Cutting a C₁₃H₁₁ anion with one hexagon and one heptagon into fragments: lower bounds in the Hubbard model

The neutral parent is C₁₃H₁₁, with the SMILES [CH]1C=CC=CC(c2ccccc2)=C1. Its 13 carbons, numbered in that order, have one π orbital each, and the 14 bonds are 1–2–…–12, 1–13, 6–13 and 7–12. The Hamiltonian is H = −t Σ hᵢⱼ + U Σ nᵢ↑nᵢ↓, where hᵢⱼ = Σσ (c†ᵢσ cⱼσ + h.c.) hops along a bond. Here t = 1 and U = 2, so energies are in units of t.

We bound E₀, the lowest energy of this finite lattice model with 14 π electrons, using interacting pieces of at most seven atoms.

Bounds are rounded outwards (lower ones down, upper ones up), unless marked “about”. Gaps and percentages come from the printed numbers.

From above, the best determinant found, which breaks spin symmetry with |n↑ − n↓| up to 0.47, gives −9.300 and a matrix-product state of bond dimension 200 gives E₀ ≤ −10.038, with a hopping energy of −15.8. For a lower bound, put xᵢ = nᵢ − 1 and qᵢ = xᵢ²/2. Since Σxᵢ = 1, the on-site terms equal 2Σqᵢ + 1, and any multiple μ(Σxᵢ − 1) can be subtracted. If H is cut into pieces, E₀ is at least the sum of their lowest eigenvalues, each taken over all electron numbers N and spins S (Anderson's bound).

Start with the connected triples. Each term is shared equally among those of the 17 pieces that contain it. Here μ = 0.6, which leaves a constant of 1.6. Like pieces share a row.

piece | how many | N, S | energy ≥
−0.5(h₁₂ + h₂₃) + (2/3)(q₁ + q₂ + q₃) − 0.2(x₁ + x₂ + x₃) | 3 | 4, 0 | −1.079
−0.5(h₁₂ + h₁,₁₃) + (2/3)(q₁ + q₂) + 0.5q₁₃ − 0.2(x₁ + x₂) − 0.15x₁₃ | 4 | 4, 0 | −1.100
−0.5h₁,₁₃ − (1/3)h₆,₁₃ + (2/3)q₁ + (2/7)q₆ + 0.5q₁₃ − 0.2x₁ − (3/35)x₆ − 0.15x₁₃ | 4 | 4, 0 | −0.945
−(1/3)h₅₆ − 0.25h₆₇ + 0.5q₅ + (2/7)(q₆ + q₇) − 0.15x₅ − (3/35)(x₆ + x₇) | 4 | 4, 0 | −0.653
−(1/3)(h₅₆ + h₆,₁₃) + 0.5(q₅ + q₁₃) + (2/7)q₆ − 0.15(x₅ + x₁₃) − (3/35)x₆ | 2 | 4, 0 | −0.735

So E₀ ≥ 1.6 − 3×1.079 − 4×1.100 − 4×0.945 − 4×0.653 − 2×0.735 = −13.899. The pieces' ground states disagree: ⟨h₅₆⟩ is 1.19 in {4, 5, 6} but 1.49 in {5, 6, 7} (the symmetry-averaged trial state has 1.00), and ⟨q₆⟩ is 0.220 in {5, 6, 7} but 0.324 in {4, 5, 6} (the trial state has 0.199). Moving a little of a term to the piece where it contributes the higher energy raises the sum.

The next table tunes the shares, then adds a free-electron piece that spans the whole graph (its minimum is −Σ|one-electron levels|), and then lets overlapping pieces trade terms Sᵢ·Sⱼ, xᵢxⱼ and longer hops that cancel in the sum. Each entry has its own tuned μ. A linking piece is a bond that those rings miss, with its neighbours if that makes at most six.

pieces | how many | atoms in each | equal | tuned | free piece | trades | gap/hopping energy | seconds
bonds | 14 | 2 | −19.212 | −19.126 | −13.373 | −13.373 | 21% | 0.9
stars (an atom and its neighbours) | 13 | 3–4 | −12.920 | −12.330 | −11.883 | −11.531 | 9.4% | 1.8
connected triples | 17 | 3 | −13.645 | −13.190 | −12.079 | −11.758 | 11% | 2.1
hexagons and heptagons with linking pieces | 3 | 6–7 | −10.890 | −10.544 | −10.543 | −10.382 | 2.2% | 57
connected sets of four | 23 | 4 | −13.663 | −11.860 | −11.550 | −10.973 | 5.9% | 6.3
bonds with all their neighbours | 14 | 4–6 | −13.054 | −11.785 | −11.494 | −10.848 | 5.1% | 11

For the hexagons and heptagons with linking pieces, the three steps remove 41%, 0.1% and 19% of the equal shares' gap. Without the free piece, the tuned bonds do worse than simply dropping U, which gives about −16.68.

Here is a whole certificate on the hexagons and heptagons with linking pieces, with the shares from the column “tuned” rounded. Here μ = 0.5, which leaves a constant of 1.5. A piece's slack is its mean in the trial state less its bound.

piece | copies | N, S | energy ≥ | slack
−(h₁₂ + h₁,₁₃ + h₂₃ + h₃₄ + h₄₅) − 0.7(h₅₆ + h₆,₁₃) + 2(q₁ + q₂ + q₃ + q₄) + 1.8(q₅ + q₁₃) + 0.6q₆ − 0.5(x₁ + x₂ + x₃ + x₄ + x₅ + x₁₃) − 0.2x₆ | 1 | 8, 1 | −5.327 | 0.097
−0.3(h₅₆ + h₆,₁₃) − h₆₇ − 0.6(h₇₈ + h₇,₁₂) + 0.2(q₅ + q₁₃) + 1.4q₆ + 1.8q₇ + 0.1(q₈ + q₁₂) − 0.3x₆ − 0.1x₇ | 1 | 6, 0 | −2.443 | 0.345
−0.4(h₇₈ + h₇,₁₂) − (h₈₉ + h₉,₁₀ + h₁₀,₁₁ + h₁₁,₁₂) + 0.2q₇ + 1.9(q₈ + q₁₂) + 2(q₉ + q₁₀ + q₁₁) − 0.4x₇ − 0.5(x₈ + x₉ + x₁₀ + x₁₁ + x₁₂) | 1 | 6, 0 | −4.302 | 0.091

So E₀ ≥ 1.5 − 5.327 − 2.443 − 4.302 = −10.572. The slacks add up to 0.533, which is this certificate's gap up to rounding, and 65% of that lies in the piece on {5, 6, 7, 8, 12, 13}. The best entry in the table of all the cuts gives −10.382 ≤ E₀ ≤ −10.038.